Quenched free energy of a disordered three-leg Ising ladder

Ising spins ± sit on an infinite three-leg ladder. A step adds a row of three, with weight x for each equal pair along a leg, u if its first two spins are equal and v if its last two are. Steps are independently of type A with (x, v) = (2, 6) or B with (x, v) = (6, 3), equally likely, and u = 1 throughout. Bound γ = lim ⟨ln Z⟩/N = −βf per step.

Bounds are rounded outwards (lower ones down, upper ones up), as are the least and greatest ratios below. Gaps come from the printed numbers.

The state is the last row up to reversal of all spins, +++, ++−, +−− or +−+. From the old state (row) to the new (column), the transfer matrices are A = [54 6 36 6; 36 9 36 6; 36 6 54 6; 36 6 36 9] and B = [651 42 126 42; 126 217 126 42; 126 42 651 42; 126 42 126 217].

By Jensen, averaging Z itself bounds γ from above: (1/2)A + (1/2)B = [705 48 162 48; 162 226 162 48; 162 48 705 48; 162 48 162 226]/2 has top eigenvalue (1141 + √476065)/4 ≈ 457.7437, so γ ≤ 6.1264. Multiplying each type's matrix by some c > 0 only adds ⟨ln c⟩ to γ, but can improve this annealed bound (Morita). Annealing shifts the types' frequencies to 0.110 and 0.890, and c = (7, 1) counters that. It gives [1029 84 378 84; 378 280 378 84; 378 84 1029 84; 378 84 378 280]/2, with eigenvalue (1771 + 7√32569)/4 ≈ 758.5705, and subtracting (1/2) ln 7 leaves γ ≤ 5.6585. Such weights on runs of 2, 3 and 4 steps give 5.6556406, 5.6556406 and 5.6556406. From below, ln Z is convex in the entries' logarithms, so each entry may be replaced by its geometric mean: [187.4940 15.87451 67.34983 15.87451; 67.34983 44.19276 67.34983 15.87451; 67.34983 15.87451 187.4940 15.87451; 67.34983 15.87451 67.34983 44.19276] has eigenvalue 274.7631, and γ ≥ 5.6159.

End the product of matrices with the column e = (3, 2, 3, 2), which doesn't change γ. A step M after the k steps W multiplies Z by a weighted mean of the ratios of WMe's components to We's, whatever came earlier. So the mean logarithms of the least and greatest ratio bound γ.
k = 0: Ae = (294, 246, 294, 246): 98 to 123; Be = (2499, 1274, 2499, 1274): 637 to 833. So (1/2) ln 98 + (1/2) ln 637 ≤ γ ≤ (1/2) ln 123 + (1/2) ln 833, or 5.520 ≤ γ ≤ 5.769.
k = 1: AAe = (29412, 24858, 29412, 24858): 4902/49 to 4143/41; ABe = (240198, 199038, 240198, 199038): 809.097 to 817; BAe = (249102, 137802, 249102, 137802): 99.680 to 9843/91; BBe = (2048739, 959714, 2048739, 959714): 9793/13 to 819.824. The unrounded ratios give (1/4) ln(4902/49) + (1/4) ln(33173/41) + (1/4) ln(11862/119) + (1/4) ln(9793/13) ≤ γ ≤ (1/4) ln(4143/41) + (1/4) ln 817 + (1/4) ln(9843/91) + (1/4) ln(13937/17), or 5.631 ≤ γ ≤ 5.679.
k = 2: AAAe = (2945376, 2490534, 2945376, 2490534): 100.141 to 100.191; AABe = (24006276, 20279826, 24006276, 20279826): 815.826 to 816.207; ABAe = (24072804, 20002374, 24072804, 20002374): 100.220 to 100.496; ABBe = (195903078, 161904918, 195903078, 161904918): 813.437 to 815.590; BAAe = (24941196, 13850046, 24941196, 13850046): 100.124 to 100.507; BABe = (203353038, 112080738, 203353038, 112080738): 813.346 to 816.345; BBAe = (205127622, 98464422, 205127622, 98464422): 100.123 to 102.598; BBBe = (1672486179, 764848154, 1672486179, 764848154): 796.954 to 816.350. The unrounded ratios give 5.6517 ≤ γ ≤ 5.6596.

Gaps are relative to the plain annealed bound's excess over the last row's midpoint, 0.471.
k | sequences | γ ≥ | γ ≤ | gap | time
2 | 8 | 5.6517 | 5.6596 | 1.7% | <0.01 s
3 | 16 | 5.6550 | 5.6563 | 0.28% | <0.01 s
4 | 32 | 5.65554 | 5.65575 | 0.045% | <0.01 s
5 | 64 | 5.655624 | 5.655657 | 0.0070% | <0.01 s
6 | 128 | 5.6556380 | 5.6556432 | 0.0011% | <0.01 s
7 | 256 | 5.65564018 | 5.65564101 | 0.00018% | <0.01 s

The periodic chain AB = [41202 5334 31752 5334; 29862 5229 29862 4704; 31752 5334 41202 5334; 29862 4704 29862 5229] grows at 5.6561 per step, above γ. Long pure stretches, with eigenvalues (105 + 3√1009)/2 and 518 + 7√1801, give 5.6550, below γ.